An entropy bound for a polygonal well

(a) A particle in the plane has H = −∇² + N (ħ²/2m = 1), where N = max[|−x − 3y|, |3x − 3y|, |2x + y|]. Enclose its lowest energy E₀.
(b) As in (a), with N = max[|3y − 3x|, |−3x|, |−x − 3y|].
(c) As in (a), with N = max[|−4x|, |−x − 3y|, |3x − 3y|].

Bounds are rounded outwards (lower ones down, upper ones up). Percentage gaps come from the rounded numbers as printed.

(a) Cut the polygon N ≤ 1 into triangles from the origin, which come in opposite pairs. Half of the polygon's sides are
  −x − 3y = 1 from (−2/5, −1/5) to (0, −1/3): area 1/15, |∇N|² = 10
  3x − 3y = 1 from (0, −1/3) to (4/9, 1/9): area 2/27, |∇N|² = 18
  2x + y = 1 from (4/9, 1/9) to (2/5, 1/5): area 1/45, |∇N|² = 5
So its area is A = 2(1/15 + 2/27 + 1/45) = 44/135, and |∇N|² has the mean μ = 2(2/3 + 4/3 + 1/9)/(44/135) = 285/22.

The logarithmic Sobolev inequality and Gibbs's principle give βE₀ ≥ 2 + ln(πβ/Z) for every β > 0, where Z = ∫exp(−βN) = 2A/β². The best β makes the right side 3. The logarithmic Sobolev bound is E₀ ≥ 3(π/(2eA))^(1/3) = 3(135π/(88e))^(1/3) > 3.63.

The state exp(−aN²/2) has the energy μa + √(π/(4a)). The best width of the trial state gives E₀ ≤ 3(πμ/16)^(1/3) = 3(285π/352)^(1/3) < 4.10.

So 3.63 ≤ E₀ ≤ 4.10, a gap of 11% of the upper bound. A grid gives about 3.79 (uncertified).

(b) Half of the polygon's sides are
  3y − 3x = 1 from (0, 1/3) to (−1/3, 0): area 1/18, |∇N|² = 18
  −3x = 1 from (−1/3, 0) to (−1/3, −2/9): area 1/27, |∇N|² = 9
  −x − 3y = 1 from (−1/3, −2/9) to (0, −1/3): area 1/18, |∇N|² = 10
So its area is A = 2(1/18 + 1/27 + 1/18) = 8/27, and |∇N|² has the mean μ = 2(1 + 1/3 + 5/9)/(8/27) = 51/4.

The logarithmic Sobolev bound is E₀ ≥ 3(π/(2eA))^(1/3) = 3(27π/(16e))^(1/3) > 3.74.

The best width of the trial state gives E₀ ≤ 3(πμ/16)^(1/3) = 3(51π/64)^(1/3) < 4.08.

So 3.74 ≤ E₀ ≤ 4.08, a gap of 8.3% of the upper bound. A grid gives about 3.87 (uncertified).

(c) Half of the polygon's sides are
  −4x = 1 from (−1/4, 1/12) to (−1/4, −1/4): area 1/24, |∇N|² = 16
  −x − 3y = 1 from (−1/4, −1/4) to (0, −1/3): area 1/24, |∇N|² = 10
  3x − 3y = 1 from (0, −1/3) to (1/4, −1/12): area 1/24, |∇N|² = 18
So its area is A = 2(1/24 + 1/24 + 1/24) = 1/4, and |∇N|² has the mean μ = 2(2/3 + 5/12 + 3/4)/(1/4) = 44/3.

The logarithmic Sobolev bound is E₀ ≥ 3(π/(2eA))^(1/3) = 3(2π/e)^(1/3) > 3.96.

The best width of the trial state gives E₀ ≤ 3(πμ/16)^(1/3) = 3(11π/12)^(1/3) < 4.27.

So 3.96 ≤ E₀ ≤ 4.27, a gap of 7.3% of the upper bound. A grid gives about 4.08 (uncertified).